Model of an ion on its second red and first blue sidebands: lowest level of a sector

A doublet (σz = ±1, σ₊ = σ₋† = |↑⟩⟨↓|) couples to an untruncated oscillator a. In units of a's quantum,
H = a†a + 2.5σz + 0.6(a²σ₊ + a†²σ₋) + 0.8(a†σ₊ + aσ₋).
Enclose the lowest energy E among the states that H connects to |0,↓⟩ (no quanta).

Bounds are rounded outwards (lower ones down, upper ones up). Gaps, misses and percentage errors come from the printed numbers.

a²σ₊ annihilates |0,↓⟩, and a†σ₊ and a†²σ₋ alternately generate |0,↓⟩, |1,↑⟩, |3,↓⟩, |4,↑⟩, |6,↓⟩, …. In this chain d(n) = ⟨n|H|n⟩ and β(n) = ⟨n−1|H|n⟩², counting sites from 0.
|3j,↓⟩: d(2j) = 3j − 2.5, β(2j) = 0.36(3j)(3j−1).
|3j+1,↑⟩: d(2j+1) = (3j+1) + 2.5 = 3j + 3.5, β(2j+1) = 0.64(3j+1).
Thus d = −2.5, 3.5, 0.5, 6.5, 3.5, 9.5, 6.5, 12.5, … and β = 0, 0.64, 2.16, 2.56, 10.8, 4.48, 25.92, 6.4, ….

For any weight q > 0, a link can lower the energy by at most qψ(n)² + (β/q)ψ(n−1)², by a completed square. So H ≥ diag R, with R(n) = d(n) − q(n) − β(n+1)/q(n+1) and q(0) = 0. The weights q(2j) = 3j and q(2j+1) = 0.64(3j+1) give
R(2j) = 3j − 2.5 − 3j − 1 = −3.5,
R(2j+1) = 3j + 3.5 − 0.64(3j+1) − 0.36(3j+2) = 2.14.
So R = −3.5, 2.14, −3.5, 2.14, −3.5, … and E ≥ R(0) = −3.5.

Now keep sites 0 to 4 exact. For the tail, q(2j) = 0.8(3j) and q(2j+1) = 0.5(3j+1) give
R(2j) = 3j − 2.5 − 0.8(3j) − 1.28 = 0.6j − 3.78,
R(2j+1) = 3j + 3.5 − 0.5(3j+1) − 0.45(3j+2) = 0.15j + 2.1.
Beyond site 4, R(n) ≥ R(6) = −1.98 ≥ x = −2.6201, so there the pivots of H − x, eliminated inwards by p(n) = d(n) − x − β(n+1)/p(n+1), are at least q(n). From q(5) = 3.5, rounding down:
p(4): 6.1201 − 4.48/3.5 → 4.8401
p(3): 9.1201 − 10.8/4.8401 → 6.8887
p(2): 3.1201 − 2.56/6.8887 → 2.7484
p(1): 6.1201 − 2.16/2.7484 → 5.3341
p(0): 0.1201 − 0.64/5.3341 → 0.0001
All are positive, so E ≥ −2.6201. The state ψ = (100, −15, 8, −2, 1) has Σψ² = 10294 and Σdψ² = −25000 + 787.5 + 32 + 26 + 3.5 = −24151, and the links subtract 2(1500√0.64 + 120√2.16 + 16√2.56 + 2√10.8) ≥ 2817, so ⟨H⟩ ≤ (−24151 − 2817)/10294 ≤ −2.6197.

The coupling lowers the level by S = d(0) − E ≈ 0.120. Each row is a separate certificate, whose pivots keep more digits than the worked ones.
last site kept | lower (pivots) | upper (chain cut there) | gap/S | time
1 | −3.18 (tail) | −2.60 | 4.8 | 4 ms
2 | −2.630 | −2.617 | 0.11 | 3 ms
3 | −2.61999 | −2.61943 | 0.0047 | 3 ms
5 | −2.619888 | −2.619871 | 1.4e-4 | 3 ms
6 | −2.6198853 | −2.6198826 | 2.3e-5 | 3 ms
8 | −2.619883737 | −2.619883687 | 4.2e-7 | 4 ms
(tail): set by the least R further out.

The bound −3.5 misses by 733% of S, of which 14% is ⟨R⟩ − R(0) and 86% the dropped squares. Uncertified, ⟨a†a⟩ ≈ 0.0422 and ⟨σz⟩ ≈ −0.956.

Second-order perturbation theory about site 0 gives −2.5 − 0.64/6 ≈ −2.6067, which is too high by 11% of S. Fourth order adds (0.64/6²)(0.64/6 − 2.16/3) ≈ −0.0109, and the sum, −2.6176, is too high by 1.9% of S.

With the couplings scaled by λ, new round weights, and the miss and S taken from each row's upper bound:
λ | bound from the least R | E | its miss/S
0.25 | −2.55000 | [−2.50671, −2.50670] | 646%
0.5 | −2.7000 | [−2.5274, −2.5273] | 633%
1.5 | −11.50 | [−4.01, −4.00] | 500%